Magnetization steps of spins 5/2 on a ring of 7 with one edge capped

All 8 sites have spin s = 5/2. H = Σ J Sᵢ·Sⱼ over 9 bonds:
J = 1 on 1–2, 1–7, 1–8, 2–3, 2–8, 3–4, 4–5, 5–6, 6–7
Bound the lowest energy E(S) of each total spin. With M the total Sᶻ, which M are provably the ground state's in H − hM?

Bounds on E(S) are rounded outwards (lower ones down, upper ones up), and the largest ε is rounded up. Gaps, steps and percentages come from the printed numbers.

The polarized state has E(20) = 9×6.25 = 56.25. A magnon Σ uᵢS⁻ᵢ lowers this by ε if εuᵢ = Σⱼ J sⱼ(uᵢ − uⱼ). Here Σⱼ J sⱼ is 7.5 on {1,2} and 5 on {3…8}, which leads to ε(ε − 5)(ε − 10)(ε² − 10ε + 25/2)(ε³ − 20ε² + (225/2)ε − 625/4) = 0. The largest ε is the top root of ε³ − 20ε² + (225/2)ε − 625/4, just under 11.203. With each spin split into 2s spins 1/2, magnons are bosons whose hard cores and SᶻSᶻ repulsion (J > 0) only raise the energy, so E(20 − k) ≥ 56.25 − 11.203k, and ε is the saturation field.

For S = 5, split H − 2.2M into solvable pieces, whose minima add up to a lower bound. S(A) sums the spins on the sites A, and a ⊗ b → c gives the sizes of two spins and of their sum. M′ is a piece's own M:
  0.7 S₁·S₇ − 0.7M′ is least at 5/2 ⊗ 5/2 → 0: 0.7×(−8.75) − 0.7×0 = −6.125; likewise S₂·S₃
  0.55 S₃·S₄ − 1.1M′ is least at 5/2 ⊗ 5/2 → 1: 0.55×(−7.75) − 1.1×1 = −5.3625; likewise S₆·S₇
  0.35 S₄·S₅ − 0.7M′ is least at 5/2 ⊗ 5/2 → 1: 0.35×(−7.75) − 0.7×1 = −3.4125; likewise S₅·S₆
  0.3 S₃·S(2,4) is least at 5/2 ⊗ 5 → 5/2: 0.3×(−15) = −4.5; likewise S₇·S(1,6)
  0.15 S₄·S(3,5) − 0.4M′ is least at 5/2 ⊗ 5 → 5/2: 0.15×(−15) − 0.4×(5/2) = −3.25; likewise S₆·S(5,7)
  0.5 S₅·S(4,6) is least at 5/2 ⊗ 5 → 5/2: 0.5×(−15) = −7.5
  0.5 S(1,2,8)² − 1.5M′ is least at spin 1/2: 0.5×0.75 − 1.5×(1/2) = −0.375
Bonds in several pieces get their full J: 0.7 + 0.3 = 1 on 1–7; 0.55 + 0.3 + 0.15 = 1 on 3–4; 0.5 + 0.35 + 0.15 = 1 on 4–5 (and bonds equivalent by symmetry). The pieces' fields total 1.5 + 0.7 = 2.2 on 1, 2; 1.1 + 0.7 + 0.4 = 2.2 on 3, 4, 6, 7; 2×0.7 + 2×0.4 = 2.2 on 5; 1.5 on 8. The field missing on single spins costs at most 0.7×(5/2) = 1.75. Subtract the squares' s(s+1) terms, 13.125. The sum is −2×6.125 − 2×5.3625 − 2×3.4125 − 2×4.5 − 2×3.25 − 7.5 − 0.375 − 1.75 − 13.125 = −68.05, so at M = S, E(S) ≥ −68.05 + 2.2S.

A moment bound minimizes ⟨H⟩ requiring only ⟨O†O⟩ ≥ 0 for spin polynomials O of a given degree (at degree 3, scalars and vectors on connected sites), and that S² acts as S(S+1) in the moments used. From degree 2 it also uses two facts about a sector's lowest state: ⟨[H, Sᵢ·Sⱼ×Sₖ]⟩ = 0, and ⟨[O, [H, O]]⟩ ≥ 0 for O = Σ c Sᵢ·Sⱼ. At S = 5 the sizes are 16 (<0.1 s), 230 (0.1 s) and 660 (0.4 s) moments. Certified bounds on E(S), with the pieces retuned for each S:
S | multiplets | magnons ≥ | pieces ≥ | degree 1 ≥ | degree 2 ≥ | degree 3 ≥ | trial ≤
19 | 7 | 45.047 | 43.750 | 31.084 | 44.972 | 45.047 | 45.048
18 | 28 | 33.844 | 32.250 | 21.369 | 34.589 | 34.750 | 34.772
17 | 84 | 22.641 | 22.250 | 12.194 | 24.931 | 25.195 | 25.351
16 | 210 | 11.438 | 12.500 | 3.557 | 15.865 | 16.217 | 16.646
15 | 462 | 0.235 | 3.184 | −4.541 | 7.361 | 7.782 | 8.288
14 | 916 | −10.968 | −5.473 | −12.104 | −0.586 | −0.112 | 0.521
13 | 1660 | −22.171 | −13.750 | −19.131 | −7.979 | −7.465 | −6.768
12 | 2779 | −33.374 | −20.908 | −25.626 | −14.817 | −14.276 | −13.516
11 | 4333 | −44.577 | −27.887 | −31.591 | −21.101 | −20.543 | −19.747
10 | 6328 | −55.780 | −34.250 | −37.029 | −26.831 | −26.266 | −25.455
9 | 8680 | −66.983 | −40.050 | −41.945 | −32.007 | −31.443 | −30.624
8 | 11,200 | −78.186 | −45.250 | −46.343 | −36.631 | −36.075 | −35.288
7 | 13,600 | −89.389 | −49.750 | −50.230 | −40.696 | −40.166 | −39.424
6 | 15,520 | −100.592 | −53.750 | −53.612 | −44.205 | −43.719 | −43.078
5 | 16,576 | −111.795 | −57.015 | −56.495 | −47.166 | −46.739 | −46.211
4 | 16,429 | −122.998 | −57.750 | −58.887 | −49.594 | −49.232 | −48.810
3 | 14,875 | −134.201 | −57.750 | −60.791 | −51.506 | −51.206 | −50.872
2 | 11,900 | −145.404 | −57.750 | −62.215 | −52.917 | −52.669 | −52.408
1 | 7700 | −156.607 | −57.750 | −63.071 | −53.778 | −53.553 | −53.479
0 | 2666 | −167.810 | −57.750 | −61.809 | −53.465 | −53.229 | −53.181

Relative to the spectrum's width, about 56.25 + 53.479 = 109.729, the worst gaps to the trial energies are 104% for magnons (at S = 0), 9.8% for pieces (at S = 5), 13% for degree 1 (at S = 19), 1.3% for degree 2 (at S = 9) and 0.75% for degree 3 (at S = 9).

M = S is lowest wherever its trial energy − hS is below the lower bound − hS′ of every other spin S′. That proves these steps below saturation:
  M = 1 between h = 0 and −52.669 + 53.479 = 0.81
  M = 2 between h = −52.408 + 53.553 = 1.145 and −51.206 + 52.408 = 1.202
  M = 17 between h = 25.351 − 16.217 = 9.134 and 34.75 − 25.351 = 9.399
  M = 18 between h = 34.772 − 25.195 = 9.577 and 45.047 − 34.772 = 10.275
  M = 19 between h = 45.048 − 34.75 = 10.298 and 56.25 − 45.048 = 11.202
The widest of these, at 19/20 of the full M, spans 8.1% of the saturation field. With the upper and lower bounds swapped, the same test shows that S = 0 is never lowest at any h ≥ 0. The table leaves M = 3, 4, 5, 6, 7, 8, 9, 10, 11, 12, 13, 14, 15 and 16 undecided.